Raising a lower bound with T1 and T2 operators, a few at a time: one C=S bond of sulfine with its C–S bond stretched to 2.10 Å

Sulfine (CH₂OS, SMILES C=S=O), with its C–S bond stretched from 1.63 to 2.10 Å. We keep 4 electrons in 4 atom-centred combinations of RHF/cc-pVDZ orbitals, and freeze the other 28. They are 1 = sp(C→S), 2 = sp(S→C), 3 = p(C), 4 = p(S).

Let a_p and b_p remove an up and a down electron from orbital p, and E_pq = a_p†a_q + b_p†b_q. Then H = Σ h_pq E_pq + ½ Σ (pq|rs) (E_pq E_rs − δ_qr E_ps) is defined by these rounded integrals, with h_pq = h_qp and (pq|rs) = (qp|rs) = (rs|pq). Any others are set to zero. That can drop small repulsion integrals. With that and the rounding, this H is only a model of the active space. Energies are in millihartree.
h11 = −1684, h22 = −1545, h33 = −1399, h44 = −1447, h12 = −279, h34 = −84
(11|11) = 683, (11|22) = 351, (11|33) = 520, (11|44) = 284, (22|22) = 526, (22|33) = 279, (22|44) = 440, (33|33) = 529, (33|44) = 243, (44|44) = 477
(12|12) = 15, (13|13) = 52, (14|14) = 2, (23|23) = 3, (24|24) = 35, (34|34) = 4
(11|12) = 26, (11|34) = −3, (22|12) = 19, (33|12) = 8, (33|34) = −9, (44|12) = 6, (44|34) = −2
(12|34) = 5, (13|14) = 3, (13|23) = 4, (13|24) = 10, (14|23) = 2, (14|24) = 2, (23|24) = 4

E₀ is the lowest energy of this finite-basis H for N↑ = 2 up and N↓ = 2 down electrons. Write u_p = a_p†a_p and d_p = b_p†b_p for the occupations. ⟨H⟩ is linear in the moments, the expectation values of normal-ordered products, which make up the reduced density matrices (RDMs). As H is real, we can take the state to be real, so that a product and its adjoint have the same moment. We also average every state over exchanging up and down, so that ⟨d1⟩ = ⟨u1⟩ and so on. Minimizing ⟨H⟩ over all values of the moments that meet a chosen set of necessary conditions is a semidefinite program, and gives a lower bound (the variational 2-RDM method, or bootstrap).

The N-representability conditions that we impose are:
- Sum rules: ⟨(N↑ − 2)X⟩ = ⟨(N↓ − 2)X⟩ = 0, where X is 1, a_p†a_q or b_p†b_q.
- The square O†O has ⟨O†O⟩ ≥ 0 for every real combination O of the operators in a chosen basis, so that their moment matrix ⟨A†B⟩ is positive semidefinite. It has a block for each way of changing N↑ and N↓, up to exchanging them: a†a (with b†b and 1), a†b, aa, ba, a†a†, a†b†, a and a†. Complete blocks give the P (pair), Q (hole pair) and G (particle–hole) conditions.

For a cubic operator O, the three-body terms cancel in the anticommutator {O†, O} = O†O + OO†, which we take as its square. So ⟨{O†, O}⟩ ≥ 0 is one more condition on the same moments (Erdahl). Cubic operators in the basis get blocks of their own, with entries ⟨{A†, B}⟩. The blocks are a†aa (with b†ba) and b†aa, which if complete give the T2 condition, and aaa and baa, which give T1.

This H is small enough to diagonalize, so we do that first. To make a trial state, we take the main kets of the exact lowest state, and optimize and round their amplitudes. This trial state, which we don't normalize, gives an upper bound. In its kets, pq creates the singlet pair a_p†b_q† + a_q†b_p†, and pp creates a_p†b_p†.
ψ = 100|11 44⟩ + 95|12 34⟩ + 81|12 44⟩ + 70|11 34⟩ + 70|22 34⟩ + 42|22 44⟩ + 40|22 33⟩ + 35|12 33⟩ + 19|11 33⟩ + 11|13 24⟩ − 7|11 22⟩ − 6|33 44⟩
Its energy is U ≈ −4492.729, and its correlation energy, counted from the determinant of its most occupied natural orbitals, is 64. The orbitals hold 1.09, 0.91, 0.75 and 1.25 electrons. By the gap we mean U minus the lower bound, and by a gain or loss a rise or fall of the lower bound. We also use E₀ to judge our progress and decide when to stop.

We start with every linear and quadratic operator in the basis. The bound is then −4495.516.

At each step we look for single operators or small groups that would rule out the current minimizer, and shortlist them, mainly by cheap estimates that use ψ. We try each candidate by solving again, and keep the one that raises the bound most per operator. Those that we show or work through are picked afterwards: the winner, and a sample that favours large gains and violations. Choices are made before rounding, and ties or very near ties are broken arbitrarily. Gains, losses and computed bounds follow from the rounded gaps, so a very small gain or loss shows as zero. Moments, matrix entries, weights and other diagnostics are each rounded from unrounded values, so they can disagree in the last digits, or show as zero when small. Numbers are computed in floating point unless they are called proved. Proved bounds are rounded outwards, and the windows between them come from the printed numbers, as do percentages. By the minimizer we mean the optimal moments, taken near their analytic centre if they aren't unique.

The dual solution is a certificate: it writes ⟨H⟩ as the bound plus nonnegative terms, such as weighted squares. A term's slack is its value in ψ, so the slacks add up to the gap and show where the bound, or ψ, falls short. In a tight certificate, an operator's square can therefore have a large weight only if the operator nearly annihilates ψ. A certificate's split into squares isn't unique, so squares that we quote in different places can come from different splits. If a square averages to −v at the minimizer, forcing it up to zero should raise the bound by about kv²/2, where k is its stiffness. A new operator often gains more than that, since it allows other squares too. One extra solve gives the stiffness of every square: 1/k = gᵀ(∇²Φ)⁻¹g, where g is the gradient of that average with respect to the independent moments, and Φ = −μ Σ log det is the interior-point solver's barrier, summed over the blocks and scalar inequalities, at the central path's point with μ = gap/200.

Step 1. The gap is 2.787. We try 22 candidates, and show 6.
Slack in each block or other part of the certificate, leaving out any that rounds to zero: a†a 2.27, a†b 0.20, aa 0.04, ba 0.07, a†a† 0.04, a†b† 0.17.
Terms with most slack, taking at most one from each block: the square of u4 + d4 + 0.97 u2 − 1.98 + … with weight 212 has 1.1.
add | lowest eigenvector of the enlarged matrix | eigenvalue −v | eigenvector's square in ψ | k | kv²/2 | gain
a2†a4a3, b1†b3a3, b1†b4a4, b2†b3a4, b2†b4a4 | 0.6 b1†b3a3 − 0.5 b1†b4a4 − 0.4 b2†b4a4 − 0.3 a2†a4a3 + … | −0.0066 | 0.0018 | 25000 | 0.54 | 0.516
b1†a2a1, b3†a4a1, b4†a3a1, b4†a3a2, b4†a4a2 | 0.6 b3†a4a1 + 0.5 b4†a3a1 + 0.4 b4†a3a2 + 0.3 b1†a2a1 + … | −0.0066 | 0.00073 | 27000 | 0.59 | 0.752
b3†a4a1, b4†a3a1, b4†a3a2, b4†a4a2 | 0.7 b3†a4a1 + 0.5 b4†a3a1 + 0.4 b4†a3a2 + 0.4 b4†a4a2 | −0.0058 | 0.0012 | 26000 | 0.44 | 0.593
b4a2a1, b2a3a1, b1a4a1, b2a3a2, b2a4a2 | 0.6 b4a2a1 − 0.6 b1a4a1 + 0.4 b2a4a2 + 0.3 b2a3a1 + … | −0.0033 | 0.00001 | 32000 | 0.17 | 0.241
b4a3a1, b4a4a1, b3a3a2, b4a4a2 | 0.7 b3a3a2 − 0.5 b4a4a2 + 0.4 b4a4a1 − 0.4 b4a3a1 | −0.0058 | 0.0012 | 26000 | 0.44 | 0.593
b4a3a1, b4a4a1, b3a3a2, b4a4a2, b1a4a3 | 0.6 b3a3a2 − 0.5 b4a4a2 + 0.4 b4a4a1 + 0.3 b1a4a3 + … | −0.0066 | 0.00073 | 27000 | 0.59 | 0.752
We keep b1†a2a1, b3†a4a1, b4†a3a1, b4†a3a2 and b4†a4a2. To see why b3†a4a1 and b4†a4a2 go together, note that b3†a4a1|11 44⟩ = −b4†a4a2|12 34⟩. These kets have amplitudes 100 and 95 in ψ, so they cancel in b3†a4a1 + 1.1 b4†a4a2. Its square averages to 0.073 in ψ, against 0.24 for b3†a4a1 alone. The new certificate has b4†a4a2 in the square of b3†a4a1 + 0.7 b4†a4a2 + 0.53 b4†a3a2 + 0.47 b4†a3a1 + …, with weight 98.

Step 2. The gap is 2.035. We try 22 candidates, and show 9.
(a) The minimizer has ⟨u1d1⟩ = 0.2457 (0.2483 in ψ). For A = b1a2a1 and B = b3a3a2,
⟨{A†, A}⟩ = 1 − 2⟨u1⟩ − ⟨u2⟩ + ⟨u1u2⟩ + ⟨u1d1⟩ + ⟨u1d2⟩ = −0.0001
⟨{A†, B}⟩ = −⟨a1†b1†b3a3⟩ = 0.015, ⟨{B†, B}⟩ = 1 − ⟨u2⟩ − 2⟨u3⟩ + ⟨u2u3⟩ + ⟨u2d3⟩ + ⟨u3d3⟩ = 0.24
So O = A − 0.06B has ⟨{O†, O}⟩ = −0.0010, against 0.00060 in ψ.
Adding b1a2a1 and b3a3a2 would give the enlarged matrix the lowest eigenvalue −0.0010, whose eigenvector's square has stiffness 390000, which suggests a gain of 0.20. They gain 0.161, and separately they gain 0.006 and 0.000.
(b) The minimizer has ⟨u1d1⟩ = 0.2457 (0.2483 in ψ). For A = b1a2a1 and B = b1a4a3,
⟨{A†, A}⟩ = 1 − 2⟨u1⟩ − ⟨u2⟩ + ⟨u1u2⟩ + ⟨u1d1⟩ + ⟨u1d2⟩ = −0.0001
⟨{A†, B}⟩ = ⟨a1†a2†a4a3⟩ = −0.0015, ⟨{B†, B}⟩ = 1 − ⟨u1⟩ − ⟨u3⟩ − ⟨u4⟩ + ⟨u1d3⟩ + ⟨u1d4⟩ + ⟨u3u4⟩ = 0.0031
So O = A + 0.4B has ⟨{O†, O}⟩ = −0.00080, against 0.00011 in ψ.
Adding b1a2a1 and b1a4a3 would give eigenvalue −0.00068 and stiffness 590000, so we expect 0.14. They gain 0.151, and separately they gain 0.006 and 0.000.
(c) The minimizer has ⟨u1d4⟩ = 0.380 (0.376 in ψ) and ⟨a1†b1†b3a3⟩ = −0.015 (−0.011 in ψ; coefficient 104 in ⟨H⟩, counting every term with this moment). For A = b1†a4a3, B = b4†a3a1, C = b3†a4a1 and D = b4†a3a2,
⟨{A†, A}⟩ = ⟨u1⟩ − ⟨u1d3⟩ − ⟨u1d4⟩ + ⟨u3u4⟩ = −0.0001
⟨{A†, B}⟩ = ⟨a1†b1†b4a4⟩ = −0.0040, ⟨{B†, B}⟩ = ⟨u4⟩ + ⟨u1u3⟩ − ⟨u1d4⟩ − ⟨u3d4⟩ = 0.116
⟨{A†, C}⟩ = −⟨a1†b1†b3a3⟩ = 0.0146, ⟨{B†, C}⟩ = −⟨a3†b3†b4a4⟩ = −0.110, ⟨{C†, C}⟩ = ⟨u3⟩ + ⟨u1u4⟩ − ⟨u1d3⟩ − ⟨u3d4⟩ = 0.241
⟨{A†, D}⟩ = ⟨a1†b2†b4a4⟩ = 0.0046, ⟨{B†, D}⟩ = ⟨u3a1†a2⟩ − ⟨d4a1†a2⟩ = −0.114, ⟨{C†, D}⟩ = 0, ⟨{D†, D}⟩ = ⟨u4⟩ + ⟨u2u3⟩ − ⟨u2d4⟩ − ⟨u3d4⟩ = 0.242
So O = A − 0.3B − 0.2C − 0.2D has ⟨{O†, O}⟩ = −0.0025, against 0.00044 in ψ.
Adding b1†a4a3 would give eigenvalue −0.0031 and stiffness 64000, so we expect 0.31. It gains 0.417.
Gains from other candidates: b2†a4a3 → 0.083; b3†a3a2 → 0.051; b3†a4a2 → 0.068; b4†a4a1 → 0.067; b1a2a1 → 0.006; b1a2a1, b3a3a2 and b4a3a2 → 0.209.
We keep b1†a4a3, which takes two electrons from p(C) and p(S) and puts one into sp(C→S). The new certificate has b1†a4a3 in the square of b1†a4a3 + 0.24 b1†a2a1 − 0.11 b3†a4a1 − 0.09 b4†a3a1 + …, with weight 330, and its cross terms with b1†a4a3 supply 76 of the coefficient 104 of ⟨a1†b1†b3a3⟩ in ⟨H⟩.

Step 3. The gap is 1.618. We try 22 candidates, and show 7.
Terms with most slack: the square of u2 + d2 + 0.78 u4 − 1.65 + … with weight 225 has 0.77.
The minimizer has ⟨d3a3†a4⟩ = 0.124 (0.128 in ψ; coefficient −36 in ⟨H⟩) and ⟨d2a3†a4⟩ = 0.1990 (0.2012 in ψ; coefficient 0 in ⟨H⟩). For A = b3†a3a2, B = b4†a3a2, C = b3†a3a1 and D = b4†a4a2,
⟨{A†, A}⟩ = ⟨u3⟩ + ⟨u2u3⟩ − ⟨u2d3⟩ − ⟨u3d3⟩ = 0.2929
⟨{A†, B}⟩ = ⟨a3†a4⟩ − ⟨d2a3†a4⟩ − ⟨d3a3†a4⟩ = 0.1027, ⟨{B†, B}⟩ = ⟨u4⟩ + ⟨u2u3⟩ − ⟨u2d4⟩ − ⟨u3d4⟩ = 0.2396
⟨{A†, C}⟩ = ⟨u3a1†a2⟩ − ⟨d3a1†a2⟩ = −0.0003, ⟨{B†, C}⟩ = −⟨a1†b4†b3a2⟩ = −0.2660, ⟨{C†, C}⟩ = ⟨u3⟩ + ⟨u1u3⟩ − ⟨u1d3⟩ − ⟨u3d3⟩ = 0.3469
⟨{A†, D}⟩ = −⟨a3†b4†b3a4⟩ = −0.3185, ⟨{B†, D}⟩ = ⟨u2a3†a4⟩ − ⟨d4a3†a4⟩ = −0.1076, ⟨{C†, D}⟩ = 0, ⟨{D†, D}⟩ = ⟨u4⟩ + ⟨u2u4⟩ − ⟨u2d4⟩ − ⟨u4d4⟩ = 0.3471
So O = A − 0.9B − 0.65C + 0.65D has ⟨{O†, O}⟩ = −0.0037, against 0.0014 in ψ.
Adding b3†a3a1 and b3†a3a2 would give eigenvalue −0.0025 and stiffness 39000, so we expect 0.12. They gain 0.242, and separately they gain 0.068 and 0.074.
Other candidates:
add | eigenvector | −v | in ψ | k | kv²/2 | gain
b2†a4a3 | 0.7 b2†a4a3 + 0.5 b3†a4a1 + 0.4 b4†a4a2 + 0.3 b4†a3a2 + … | −0.0016 | 0.00001 | 50000 | 0.064 | 0.140
b2†a4a3, b3†a3a2, b3†a4a2 | 0.7 b2†a4a3 − 0.4 b3†a3a2 + 0.3 b4†a3a2 + 0.2 b3†a4a2 + … | −0.0031 | 0.00075 | 28000 | 0.13 | 0.315
b3†a3a2 | 0.8 b3†a3a2 − 0.4 b3†a4a1 + 0.4 b1†a2a1 + 0.2 b4†a4a2 + … | −0.0013 | 0.00051 | 53000 | 0.045 | 0.074
b3†a4a2 | 0.6 b3†a4a1 + 0.5 b1†a2a1 + 0.3 b4†a3a1 − 0.2 b3†a4a2 + … | −0.00039 | 0.000079 | 270000 | 0.021 | 0.058
b4†a4a1 | 0.6 b4†a4a1 + 0.5 b3†a4a1 + 0.4 b1†a2a1 − 0.4 b4†a3a2 + … | −0.0018 | 0.00052 | 38000 | 0.062 | 0.086
b2a2a1, b3a3a1, b3a4a2 | b2a2a1 − 0.1 b3a3a1 + 0.1 b3a4a2 | −0.00089 | 0.00026 | 92000 | 0.036 | 0.037
We keep b2†a4a3, which takes two electrons from p(C) and p(S) and puts one into sp(S→C).

Step 4. The gap is 1.478. We try 13 candidates, and show 7.
The minimizer has ⟨u1d2⟩ = 0.2967 (0.2939 in ψ) and ⟨a1†b3†b1a4⟩ = −0.0048 (−0.0062 in ψ; coefficient 12 in ⟨H⟩). For A = b1†a2a1, B = b4†a3a2, C = b3†a3a1 and D = b4†a4a2,
⟨{A†, A}⟩ = ⟨u1⟩ + ⟨u1u2⟩ − ⟨u1d1⟩ − ⟨u1d2⟩ = 0.00259
⟨{A†, B}⟩ = ⟨a1†b3†b1a4⟩ = −0.00476, ⟨{B†, B}⟩ = ⟨u4⟩ + ⟨u2u3⟩ − ⟨u2d4⟩ − ⟨u3d4⟩ = 0.2399
⟨{A†, C}⟩ = −⟨a1†b3†b2a3⟩ = 0.00010, ⟨{B†, C}⟩ = −⟨a1†b4†b3a2⟩ = −0.2656, ⟨{C†, C}⟩ = ⟨u3⟩ + ⟨u1u3⟩ − ⟨u1d3⟩ − ⟨u3d3⟩ = 0.3465
⟨{A†, D}⟩ = ⟨a1†b4†b1a4⟩ = 0.0237, ⟨{B†, D}⟩ = ⟨u2a3†a4⟩ − ⟨d4a3†a4⟩ = −0.1075, ⟨{C†, D}⟩ = 0, ⟨{D†, D}⟩ = ⟨u4⟩ + ⟨u2u4⟩ − ⟨u2d4⟩ − ⟨u4d4⟩ = 0.347
So O = A − 0.64B − 0.5C − 0.27D has ⟨{O†, O}⟩ = −0.0012, against 0.00029 in ψ.
Adding b3†a3a1 would give eigenvalue −0.00094 and stiffness 120000, so we expect 0.053. It gains 0.084.
Other candidates:
add | eigenvector | −v | in ψ | k | kv²/2 | gain
b2†a2a1 | 0.6 b2†a2a1 − 0.5 b3†a4a1 − 0.4 b4†a4a2 − 0.3 b4†a3a2 + … | −0.0012 | 0.00002 | 37000 | 0.027 | 0.036
b3†a3a1, b3†a3a2, b3†a4a2 | 0.5 b4†a3a2 − 0.5 b3†a3a2 − 0.4 b1†a2a1 + 0.3 b3†a3a1 + … | −0.0030 | 0.00021 | 41000 | 0.18 | 0.317
b4†a4a1 | 0.5 b4†a4a1 + 0.5 b3†a4a1 + 0.4 b1†a2a1 − 0.4 b4†a3a2 + … | −0.0022 | 0.00054 | 56000 | 0.14 | 0.195
b2a2a1, b3a3a1, b3a4a2 | b2a2a1 − 0.1 b3a3a1 + 0.09 b3a4a2 | −0.000092 | 0.00018 | 240000 | 0.001 | 0.001
b1a3a1, b2a4a1, b1a4a2 | 0.8 b2a4a1 − 0.6 b1a4a2 − 0.1 b1a3a1 | −0.00024 | 0.00022 | 160000 | 0.005 | 0.008
b1a4a1, b2a4a2, b3a4a3 | b3a4a3 − 0.2 b2a4a2 + 0.2 b1a4a1 | −0.00032 | 0.00032 | 140000 | 0.007 | 0.011
We keep b4†a4a1, which takes two electrons from sp(C→S) and p(S) and puts one into p(S). Note that (b4†a3a2)†|11 44⟩ = (b4†a4a1)†|12 34⟩. These kets have amplitudes 100 and 95 in ψ, so they cancel in the adjoint of b4†a3a2 − 1.1 b4†a4a1. Its square averages to 0.056 in ψ, against 0.24 for b4†a3a2 alone. The new certificate has b4†a4a1 in the square of b1†a4a3 + 0.76 b3†a4a1 + 0.76 b1†a2a1 + 0.57 b4†a4a1 − 0.32 b4†a3a2 + …, with weight 78.

Step 5. The gap is 1.283. We try 16 candidates, and show 10.
Slack by part: a†a 0.92, ba 0.12, a†b† 0.15, b†aa 0.09.
(a) The minimizer has ⟨u4d4⟩ = 0.3040 (0.3062 in ψ) and ⟨u3u4⟩ = 0.0012 (0.0019 in ψ). For A = b4a4a3 and B = b4a2a1,
⟨{A†, A}⟩ = 1 − ⟨u3⟩ − 2⟨u4⟩ + ⟨u3u4⟩ + ⟨u3d4⟩ + ⟨u4d4⟩ = 0.00057
⟨{A†, B}⟩ = ⟨a1†a2†a4a3⟩ = −0.00145, ⟨{B†, B}⟩ = 1 − ⟨u1⟩ − ⟨u2⟩ − ⟨u4⟩ + ⟨u1u2⟩ + ⟨u1d4⟩ + ⟨u2d4⟩ = 0.0028
So O = A + 0.5B has ⟨{O†, O}⟩ = −0.00018, against 0.000031 in ψ.
Adding b4a2a1 and b4a4a3 would give eigenvalue −0.00015 and stiffness 330000, so we expect 0.004. They gain 0.004, though neither helps alone.
(b) The minimizer has ⟨u2d3⟩ = 0.2107 (0.2073 in ψ). For A = b2†a4a3, B = b3†a4a2, C = b4†a3a2 and D = b3†a4a1,
⟨{A†, A}⟩ = ⟨u2⟩ − ⟨u2d3⟩ − ⟨u2d4⟩ + ⟨u3u4⟩ = 0.00095
⟨{A†, B}⟩ = −⟨a2†b2†b3a3⟩ = 0.00361, ⟨{B†, B}⟩ = ⟨u3⟩ + ⟨u2u4⟩ − ⟨u2d3⟩ − ⟨u3d4⟩ = 0.1178
⟨{A†, C}⟩ = ⟨a2†b2†b4a4⟩ = −0.01041, ⟨{B†, C}⟩ = −⟨a3†b3†b4a4⟩ = −0.1107, ⟨{C†, C}⟩ = ⟨u4⟩ + ⟨u2u3⟩ − ⟨u2d4⟩ − ⟨u3d4⟩ = 0.2402
⟨{A†, D}⟩ = −⟨a1†b2†b3a3⟩ = 0.00351, ⟨{B†, D}⟩ = ⟨u4a1†a2⟩ − ⟨d3a1†a2⟩ = 0.1146, ⟨{C†, D}⟩ = 0, ⟨{D†, D}⟩ = ⟨u3⟩ + ⟨u1u4⟩ − ⟨u1d3⟩ − ⟨u3d4⟩ = 0.241
So O = A + 0.23B + 0.15C − 0.12D has ⟨{O†, O}⟩ = −0.00021, against 0.000033 in ψ.
Adding b3†a4a2 would give eigenvalue −0.00068 and stiffness 150000, so we expect 0.035. It gains 0.045.
(c) The minimizer has ⟨u4d4⟩ = 0.3040 (0.3062 in ψ) and ⟨u3u4⟩ = 0.0012 (0.0019 in ψ). For A = b4a4a3 and B = b1a4a2,
⟨{A†, A}⟩ = 1 − ⟨u3⟩ − 2⟨u4⟩ + ⟨u3u4⟩ + ⟨u3d4⟩ + ⟨u4d4⟩ = 0.000569
⟨{A†, B}⟩ = ⟨a1†b2†b3a4⟩ = 0.01415, ⟨{B†, B}⟩ = 1 − ⟨u1⟩ − ⟨u2⟩ − ⟨u4⟩ + ⟨u1d2⟩ + ⟨u1d4⟩ + ⟨u2u4⟩ = 0.323
So O = A − 0.04B has ⟨{O†, O}⟩ = −0.000046, against 0.00034 in ψ.
Adding b1a4a2 and b4a4a3 would give eigenvalue −0.000051 and stiffness 160000, so we expect less than 0.001. They gain 0.000.
Gains from other candidates: b1†a3a1, b1†a4a2 and b2†a3a2 → 0.005; b1†a3a1, b2†a3a2 and b4†a4a3 → 0.000; b2†a2a1 → 0.005; b3†a3a1 → 0.033; b3†a3a2 → 0.035; b4a2a1, b2a4a1 and b1a4a2 → 0.000; b1a3a1, b2a4a1 and b1a4a2 → 0.005.
We keep b3†a4a2, which takes two electrons from sp(S→C) and p(S) and puts one into p(C). The new certificate has b3†a4a2 in the square of b3†a4a1 − 0.77 b2†a4a3 + 0.53 b4†a4a2 − 0.32 b3†a4a2 + 0.28 b4†a4a1 + …, with weight 66, and its cross terms with b3†a4a2 supply 12 of the coefficient 20 of ⟨a1†b3†b4a2⟩ in ⟨H⟩.

Step 6. The gap is 1.238. We try 15 candidates, and show 7.
(a) The minimizer has ⟨u1d2⟩ = 0.2968 (0.2939 in ψ) and ⟨a1†b4†b3a2⟩ = 0.2660 (0.2632 in ψ; coefficient 20 in ⟨H⟩). For A = b1†a2a1, B = b4†a3a2, C = b3†a3a1 and D = b4†a4a2,
⟨{A†, A}⟩ = ⟨u1⟩ + ⟨u1u2⟩ − ⟨u1d1⟩ − ⟨u1d2⟩ = 0.00255
⟨{A†, B}⟩ = ⟨a1†b3†b1a4⟩ = −0.00588, ⟨{B†, B}⟩ = ⟨u4⟩ + ⟨u2u3⟩ − ⟨u2d4⟩ − ⟨u3d4⟩ = 0.2400
⟨{A†, C}⟩ = −⟨a1†b3†b2a3⟩ = 0.00079, ⟨{B†, C}⟩ = −⟨a1†b4†b3a2⟩ = −0.26600, ⟨{C†, C}⟩ = ⟨u3⟩ + ⟨u1u3⟩ − ⟨u1d3⟩ − ⟨u3d3⟩ = 0.3453
⟨{A†, D}⟩ = ⟨a1†b4†b1a4⟩ = 0.02392, ⟨{B†, D}⟩ = ⟨u2a3†a4⟩ − ⟨d4a3†a4⟩ = −0.1060, ⟨{C†, D}⟩ = 0, ⟨{D†, D}⟩ = ⟨u4⟩ + ⟨u2u4⟩ − ⟨u2d4⟩ − ⟨u4d4⟩ = 0.3458
So O = A − 0.63B − 0.5C − 0.26D has ⟨{O†, O}⟩ = −0.00062, against 0.00037 in ψ.
Adding b3†a3a1 would give eigenvalue −0.00080 and stiffness 150000, so we expect 0.048. It gains 0.069.
(b) The minimizer has ⟨u4d4⟩ = 0.3041 (0.3062 in ψ). For A = b4a4a3 and B = b4a2a1,
⟨{A†, A}⟩ = 1 − ⟨u3⟩ − 2⟨u4⟩ + ⟨u3u4⟩ + ⟨u3d4⟩ + ⟨u4d4⟩ = 0.00065
⟨{A†, B}⟩ = ⟨a1†a2†a4a3⟩ = −0.00156, ⟨{B†, B}⟩ = 1 − ⟨u1⟩ − ⟨u2⟩ − ⟨u4⟩ + ⟨u1u2⟩ + ⟨u1d4⟩ + ⟨u2d4⟩ = 0.0029
So O = A + 0.5B has ⟨{O†, O}⟩ = −0.00019, against 0.000031 in ψ.
Adding b4a2a1 and b4a4a3 would give eigenvalue −0.00016 and stiffness 530000, so we expect 0.007. They gain 0.007, though neither helps alone.
Gains from other candidates: b2†a2a1 → 0.018; b2†a3a1, b2†a4a2 and b3†a4a3 → 0.001; b3†a3a2 → 0.029; b3a2a1, b2a3a1 and b2a4a2 → 0.001; b1a4a2 and b4a4a3 → 0.000.
We keep b3†a3a1, which takes two electrons from sp(C→S) and p(C) and puts one into p(C). Note that (b4†a3a2)†|11 44⟩ = −(b3†a3a1)†|12 34⟩. These kets have amplitudes 100 and 95 in ψ, so they cancel in the adjoint of b4†a3a2 + 1.1 b3†a3a1. Its square averages to 0.073 in ψ, against 0.24 for b4†a3a2 alone. The new certificate has b3†a3a1 in the square of b4†a3a2 + 0.93 b3†a3a1 − 0.6 b3†a4a1 + 0.41 b3†a4a2 + …, with weight 67.

Step 7. The gap is 1.169. We try 13 candidates, and show 6.
Terms with most slack: the square of u2 + d2 + 0.83 u4 − 1.59 + … with weight 186 has 0.74.
(a) The minimizer has ⟨a1†b2†b1a2⟩ = 0.2945 (0.2918 in ψ; coefficient 30 in ⟨H⟩) and ⟨u1d3⟩ = 0.1659 (0.1679 in ψ). For A = b1a3a2, B = b2a3a1 and C = b3a2a1,
⟨{A†, A}⟩ = 1 − ⟨u1⟩ − ⟨u2⟩ − ⟨u3⟩ + ⟨u1d2⟩ + ⟨u1d3⟩ + ⟨u2u3⟩ = 0.27169
⟨{A†, B}⟩ = ⟨a1†b2†b1a2⟩ = 0.29451, ⟨{B†, B}⟩ = 1 − ⟨u1⟩ − ⟨u2⟩ − ⟨u3⟩ + ⟨u1u3⟩ + ⟨u1d2⟩ + ⟨u2d3⟩ = 0.31957
⟨{A†, C}⟩ = −⟨a1†b3†b1a3⟩ = 0.02152, ⟨{B†, C}⟩ = ⟨a2†b3†b2a3⟩ = 0.02394, ⟨{C†, C}⟩ = 1 − ⟨u1⟩ − ⟨u2⟩ − ⟨u3⟩ + ⟨u1u2⟩ + ⟨u1d3⟩ + ⟨u2d3⟩ = 0.00236
So O = A − 0.98B + 0.8C has ⟨{O†, O}⟩ = −0.00023, against 0.000040 in ψ.
Adding b3a2a1, b2a3a1 and b1a3a2 would give eigenvalue −0.000085 and stiffness 100000, so we expect less than 0.001. They gain 0.001.
(b) The minimizer has ⟨u1d2⟩ = 0.2965 (0.2939 in ψ). For A = b1†a2a1, B = b4†a3a1, C = b3†a3a2 and D = b3†a3a1,
⟨{A†, A}⟩ = ⟨u1⟩ + ⟨u1u2⟩ − ⟨u1d1⟩ − ⟨u1d2⟩ = 0.00265
⟨{A†, B}⟩ = −⟨a1†b3†b2a4⟩ = 0.00685, ⟨{B†, B}⟩ = ⟨u4⟩ + ⟨u1u3⟩ − ⟨u1d4⟩ − ⟨u3d4⟩ = 0.1178
⟨{A†, C}⟩ = ⟨a1†b3†b1a3⟩ = −0.02152, ⟨{B†, C}⟩ = −⟨a1†b3†b4a2⟩ = −0.1583, ⟨{C†, C}⟩ = ⟨u3⟩ + ⟨u2u3⟩ − ⟨u2d3⟩ − ⟨u3d3⟩ = 0.2950
⟨{A†, D}⟩ = −⟨a1†b3†b2a3⟩ = 0.0001, ⟨{B†, D}⟩ = ⟨a3†a4⟩ − ⟨d1a3†a4⟩ − ⟨d3a3†a4⟩ = 0.0741, ⟨{C†, D}⟩ = ⟨u3a1†a2⟩ − ⟨d3a1†a2⟩ = 0.0001, ⟨{D†, D}⟩ = ⟨u3⟩ + ⟨u1u3⟩ − ⟨u1d3⟩ − ⟨u3d3⟩ = 0.343
So O = A + 0.28B + 0.22C − 0.06D has ⟨{O†, O}⟩ = −0.00024, against 0.000082 in ψ.
Adding b3†a3a2 would give eigenvalue −0.00058 and stiffness 96000, so we expect 0.016. It gains 0.031.
Gains from other candidates: b1†a4a1, b2†a3a1 and b2†a4a2 → 0.007; b1†a4a1, b2†a4a2 and b3†a4a3 → 0.001; b2†a2a1 → 0.031; b2a3a1, b1a3a2 and b2a4a2 → 0.007.
We keep b3†a3a2, which takes two electrons from sp(S→C) and p(C) and puts one into p(C).

At step 5 we also tried adding many operators at once and pruning them, but got no better small group. With 11 operators added, the bound is −4493.867 and the gap is 1.138. We stop here, after trying two more steps and undoing them, because they gain little per operator. The first one's best candidate, b2†a2a1, would gain only 0.011. Adding many operators at once and pruning them gives no better small group.

To judge what completing one block would gain, we can add up kv²/2 over the negative eigenvectors that it would have at the last minimizer:
block | lowest eigenvalue | Σ kv²/2 | gain
a†aa | −0.0017 | 0.65 | 0.856
b†aa | −0.00073 | 0.039 | 0.063
aaa | 0 | 0 | 0.000
baa | −0.00073 | 0.039 | 0.063
Completing every cubic block would leave a gap of 0.281.

To see which of the first 6 choices still matter, we take each out of the final basis in turn:
operators | gain when added | loss if removed now
b1†a2a1, b3†a4a1, b4†a3a1, b4†a3a2, b4†a4a2 | 0.752 | 1.508
b1†a4a3 | 0.417 | 0.409
b2†a4a3 | 0.140 | 0.161
b4†a4a1 | 0.195 | 0.023
b3†a4a2 | 0.045 | 0.064
b3†a3a1 | 0.069 | 0.071

The sum-of-squares certificate for the conditions that we chose, rounded to rational numbers and verified in exact arithmetic, proves E₀ ≥ −4493.867. These are some of its main squares:
weight | operator | slack
220 | d2 + 0.84 u2 + 0.76 u4 − 1.47 + … | 0.68
409 | b1†a4a3 + 0.15 b4†a4a2 − 0.12 b4†a3a1 + 0.12 b3†a3a2 + … | 0.002
335 | b1†a2a1 + 0.24 b4†a3a1 + 0.11 b3†a4a1 + 0.06 b4†a4a1 + … | 0.01
133 | b4†a3a2 + 0.57 b3†a3a1 − 0.43 b3†a4a1 + 0.33 b3†a4a2 + … | 0.02
101 | b2†a4a3 + 0.5 b4†a4a1 + 0.33 b3†a3a1 + 0.25 b3†a4a2 + … | 0.001
55 | b3†a4a1 + 0.38 b4†a4a2 + 0.29 b4†a4a1 − 0.28 b3†a3a2 + … | 0.01
Note that b4†a4a1|12 34⟩ = −b3†a3a1|12 34⟩ and b4†a4a1|13 24⟩ = b3†a3a1|12 34⟩. In ψ, |12 34⟩ and |13 24⟩ have amplitudes 95 and 11, so they cancel in b4†a4a1 + 0.88 b3†a3a1. Its square averages to 0.0017 in ψ, against 0.29 for b4†a4a1 alone.

With the trial state, we have proved −4493.867 ≤ E₀ ≤ −4492.729, a window of 1.138, or 1.8% of ψ's correlation energy. Our earlier diagonalization gave E₀ ≈ −4492.740, so the lower bound is off by 1.127 and the upper by 0.011.